Bose–Bose mixture on the chain at filling 1/4 + 1/4

Each site of the infinite chain holds any number of bosons a and b, with n = n_a + n_b. A site has 2 neighbours.
H = −Σ_⟨ij⟩ K_ij + Σ u_i, with K_ij = a_i†a_j + b_i†b_j + h.c. and u = 4n_a(n_a − 1) + 4n_b(n_b − 1) + 16n_a n_b.
Bound e, the lowest energy per site at mean density ⟨n_a⟩ = 1/4 and ⟨n_b⟩ = 1/4.

Bounds and percentage ranges are rounded outwards (lower ends down, upper ends up). Gaps and other percentages come from the printed numbers.

Anderson's bound writes H as a sum of overlapping cluster Hamiltonians h, each at least its lowest level. Single bonds need no chemical potential here. Each h conserves N = Σ n, so small N can be diagonalized (levels at or near the minimum are rounded down, to certified floors). For the tail of large N, h is bounded by a sum of one-site floors, since ±K_ij ≤ n_i + n_j, and minimizing over the composition gives u ≥ 4n² − 4n.
A bond has h = −K₁₂ + ½(u₁ + u₂). On |a, b⟩, |ab, 0⟩ (symmetrized) it is [0, −2; −2, 8]. For N = 0…2 the lowest levels, with their (N_a, N_b), are 0, −1.0001 (1, 0), −0.828 (2, 0). For whole n the floor is 2n² − 3n ≥ 3n − 4 on each end, so h ≥ 3N − 8, which is at least 1 from N = 3 on. So e ≥ −1.0001 ≥ −1.001.

For the star of bonds around a site, let h be 0.53u + 0.38n at the centre, plus the mean of 0.47u + 0.37n − K over its 2 neighbours. For N = 0…3 the lowest levels, with their (N_a, N_b), are 0, −0.4313 (1, 0), −0.4304 (2, 0), 0.053 (3, 0). For whole n the floor is 2.12n² − 2.74n ≥ 2n − 2.62 on the centre and 0.94n² − 1.255n ≥ 2n − 2.75 on each of 2 tips, so h ≥ 2N − 8.12, which is at least −0.12 from N = 4 on. The stars add up to H with u replaced by u + 0.75n, so e ≥ −0.375 − 0.4313 ≥ −0.807.

Trial states bound e from above. The best Gutzwiller product of one-site states that was found without phase separation has probabilities P(0), P(1), … ≈ 0.510, 0.481, 0.009, <0.001, … with |⟨a⟩| = 0.42 and |⟨b⟩| = 0.42. From its unrounded amplitudes, on-site energy 0.093 and hopping −0.689 give e ≤ −0.596. Products of clusters of 2 sites, holding 1/2 of the bonds, give −0.642. Matrix-product states of bond dimension 2, 4, 8 and 12 give −0.703, −0.717, −0.736 and −0.737. Separating the species, each at density 1/2, in a matrix-product state, gives 1/2 × (−0.739) + 1/2 × (−0.739), or e ≤ −0.739.

In the table, a cluster's bonds first have equal weights within a class, each with its share of its ends. Then each u, n_a, n_b and bond gets its own weight. The chemical potential is optimized for every entry. Sectors up to the listed N are certified one by one, on symmetric states, which hold the lowest level by Perron–Frobenius. Gaps from the reweighted bounds to −0.739 are relative to T = 0.820, the size of the hopping energy in the phase-separated state.
clusters | sites | N ≤ | states in the largest sector | e ≥ (equal) | e ≥ (reweighted) | gap | seconds
bonds | 2 | 18 | 50 | −1.001 | −1.001 | 32% | 0.4
stars | 3 | 5 | 32 | −0.807 | −0.806 | 8.2% | 0.1
4 consecutive sites | 4 | 6 | 200 | −0.820 | −0.802 | 7.7% | 0.3
5 consecutive sites | 5 | 8 | 2468 | −0.778 | −0.769 | 3.7% | 2
6 consecutive sites | 6 | 9 | 15876 | −0.786 | −0.767 | 3.4% | 12

Once averaged over the lattice's symmetries, a state has the same ⟨n⟩, ⟨u⟩ and ⟨K⟩ throughout each class, and reweighting exploits that. The optimum of the equally weighted 6 consecutive sites has these uncertified averages:
part | averages | its best share of the class's u or K
α: 2 sites of degree 1 | ⟨n⟩ = 0.50, ⟨u⟩ = 0.041 | 0.06
β: 2 sites of degree 2 | ⟨n⟩ = 0.51, ⟨u⟩ = 0.074 | 0.33
γ: 2 sites of degree 2 | ⟨n⟩ = 0.49, ⟨u⟩ = 0.074 | 0.61
2 bonds α–β | ⟨K⟩ = 0.93 | 0.17
2 bonds β–γ | ⟨K⟩ = 0.77 | 0.50
1 bond γ–γ | ⟨K⟩ = 0.86 | 0.33
After reweighting, ⟨u⟩ = 0.076 on sites and ⟨K⟩ = 0.84 on bonds. Leaving the weights of n, of u or of the bonds unoptimized gives −0.770, −0.775 or −0.784. With all weights free, also making equivalent sites agree on every P(n) up to n = 4 adds nothing visible. At the reweighted optimum (−0.767) the 6-site cluster has N = 3. Thus −0.767 ≤ e ≤ −0.739, and the Gutzwiller bound is too high by 17% to 21% of T.

With the hopping scaled by s, using reweighted 5 consecutive sites:
s | e ≥ | Gutzwiller e ≤
1/4 | −0.175 | −0.130
1/2 | −0.362 | −0.274
3/4 | −0.561 | −0.429
5/4 | −0.983 | −0.773
3/2 | −1.203 | −0.959
2 | −1.656 | −1.355
As e is concave in s, the true hopping energy at s = 1 is at least (−1.656 + 0.739)/1 = −0.917 and at most (−0.739 + 0.362)/0.5 = −0.754.